Three charges in a plane: finding a lower bound with a short, complete proof

Particles 1 and 2 move in the xy plane with masses 1 and 1 and charges −1 and −2, around a fixed particle 3 of charge 4. The distances of 1 and 2 from 3 are a and b, and from each other u. Throughout, ∇² stands for Σ∇ᵢ²/mᵢ and ∇f·∇g for Σ∇ᵢf·∇ᵢg/mᵢ, summed over the moving particles. E is the ground-state energy. In units with ħ = 1, in which the Coulomb energy of unit charges at unit distance is 1,
  H = −∇²/2 + V, with V = −4/a − 8/b + 2/u.
A large variational calculation gives E ≈ −138.876 (computed), and the continuum starts at −128. The task is to prove a lower bound without a basis set.

The configurations are |a − b| ≤ u ≤ a + b. The cosines of the triangle's angles at 1, 2 and 3 are c₁ = (a² + u² − b²)/(2au), c₂ = (b² + u² − a²)/(2bu) and c = (a² + b² − u²)/(2ab). The lowest state is unique and has no nodes, so it is a function of a, b and u. With Δ = ∇²,
  |∇a|² = 1, |∇b|² = 1, |∇u|² = 2, ∇a·∇b = 0, ∇a·∇u = c₁, ∇b·∇u = c₂, Δa = 1/a, Δb = 1/b, Δu = 2/u.

The local energy of φ = exp(−S) is
  W = Hφ/φ = V + ΔS/2 − |∇S|²/2.
For any state ψ of this form, integration by parts gives ⟨ψ|H − W|ψ⟩ = ∫|∇ψ − ψ∇φ/φ|²/2 ≥ 0, so E ≥ inf W (Barta's inequality). Here S must be finite inside the region. It may have cusps, but no kink across a surface, which would add a delta function to W. To be checked by hand, the proof must be short, so allow at most 60 terms in the numerator of W minus a constant, as one fraction in a, b and u. Limits are for ε → 0⁺. Proved bounds are rounded outwards.

A beam search adds simple terms to S one at a time, within that limit, with constants sized from the variational calculation. At each step it keeps up to three forms of S, judged by their gap to the computed E and the length of the numerator, and in all it tries about 120. The steps below retrace the winning form, and show in hindsight that all but the last fall short of the final bound. Each new term is compared with others that are picked afterwards, from those that do clearly worse, or from the best few of those that are too long for the search.

Start with S = αa + βb, for which
  W = (α − 8)/(2a) + (β − 16)/(2b) + 2/u − α²/2 − β²/2.
A search over simple configurations finds a few that bound inf W from above.
  At a = 0.05 + ε, b = ε, u = 0.05 (particle 2 at 3, in line on the same side of 3), εW tends to C₁ = β/2 − 8, which must not be negative.
  At a = ε, b = 1/ε + ε, u = 1/ε (particle 1 at 3, particle 2 far away, in line on the same side of 3), εW tends to C₂ = α/2 − 4, which must not be negative.
  At a = 2/ε, b = 1/ε, u = 1/ε (both far away, in line on the same side of 3), W tends to W₁ = −α²/2 − β²/2.
So inf W ≤ W₁ + 27C₁ + 14C₂ = −α²/2 − β²/2 + 7α + 27β/2 − 272 = −1251/8 − (α − 7)²/2 − (2β − 27)²/8. Whatever the coefficients, that is at most −156.

Some candidates for a term γf, with all the coefficients optimized (computed):
  f | terms in the numerator | best γ | inf W
  b²/(a + u) | 39 | −0.60 | −156.6
  ab/(a + b) | 16 | 0.90 | −153.6
  bu/(b + u) | 29 | no gain (meaning under about 1% of what is left to gain)
  b²/(0.2 + a + b + u) | 92 | no gain
Another candidate within the limit, ab/(a + b + u), does better at this step. But the winning form has f = ab/(a + b), for which Δf = a/(b(a + b)) + b/(a(a + b)) − 3a/(a + b)² − 3b/(a + b)² + 4ab/(a + b)³, so that S = αa + βb + γab/(a + b).
The optimum has α ≈ 7.12, β ≈ 15.1 and γ ≈ 0.898. To leave room to round the coefficients, aim for E ≥ −155.

Round the coefficients to fractions one at a time, optimizing the rest again. Repeat with larger denominators, and keep the shortest proof found. With S = 36a/5 + 76b/5 + 4ab/(5(a + b)),
  ∂S/∂a = 36/5 + 4b/(5(a + b)) − 4ab/(5(a + b)²) = 4(9a² + 18ab + 10b²)/(5(a + b)²)
  ∂S/∂b = 76/5 + 4a/(5(a + b)) − 4ab/(5(a + b)²) = 4(20a² + 38ab + 19b²)/(5(a + b)²)
  ∂S/∂u = 0
  ΔS = 36/(5a) + 76/(5b) + 4a/(5b(a + b)) + 4b/(5a(a + b)) − 12a/(5(a + b)²) − 12b/(5(a + b)²) + 16ab/(5(a + b)³)
Multiply W + 155 by D = 25abu(a + b)⁴, which is positive, one part at a time:
  D(V + 155) = 50a⁵b − 200a⁵u + 200a⁴b² − 900a⁴bu + 300a³b³ − 1600a³b²u + 200a²b⁴ − 1400a²b³u + 50ab⁵ − 600ab⁴u − 100b⁵u + 3875a⁵bu + 15500a⁴b²u + 23250a³b³u + 15500a²b⁴u + 3875ab⁵u
  DΔS/2 = 200a⁵u + 850a⁴bu + 1490a³b²u + 1290a²b³u + 550ab⁴u + 100b⁵u
  D|∇S|²/2 = 8abu(9a² + 18ab + 10b²)² + 8abu(20a² + 38ab + 19b²)²
    = 3848a⁵bu + 14752a⁴b²u + 21664a³b³u + 14432a²b⁴u + 3688ab⁵u
  N = D(W + 155) = 50a⁵b + 200a⁴b² − 50a⁴bu + 300a³b³ − 110a³b²u + 200a²b⁴ − 110a²b³u + 50ab⁵ − 50ab⁴u + 27a⁵bu + 748a⁴b²u + 1586a³b³u + 1068a²b⁴u + 187ab⁵u
Take out factors that can't be negative in any configuration:
  N = 10ab(5a³ + 11a²b + 11ab² + 5b³)(a + b − u) + 40a⁴b² + 80a³b³ + 40a²b⁴ + 27a⁵bu + 748a⁴b²u + 1586a³b³u + 1068a²b⁴u + 187ab⁵u
In the final forms, every term is a product of squares and of factors that are nonnegative in the allowed ranges, so W ≥ −155 everywhere, and E ≥ −155.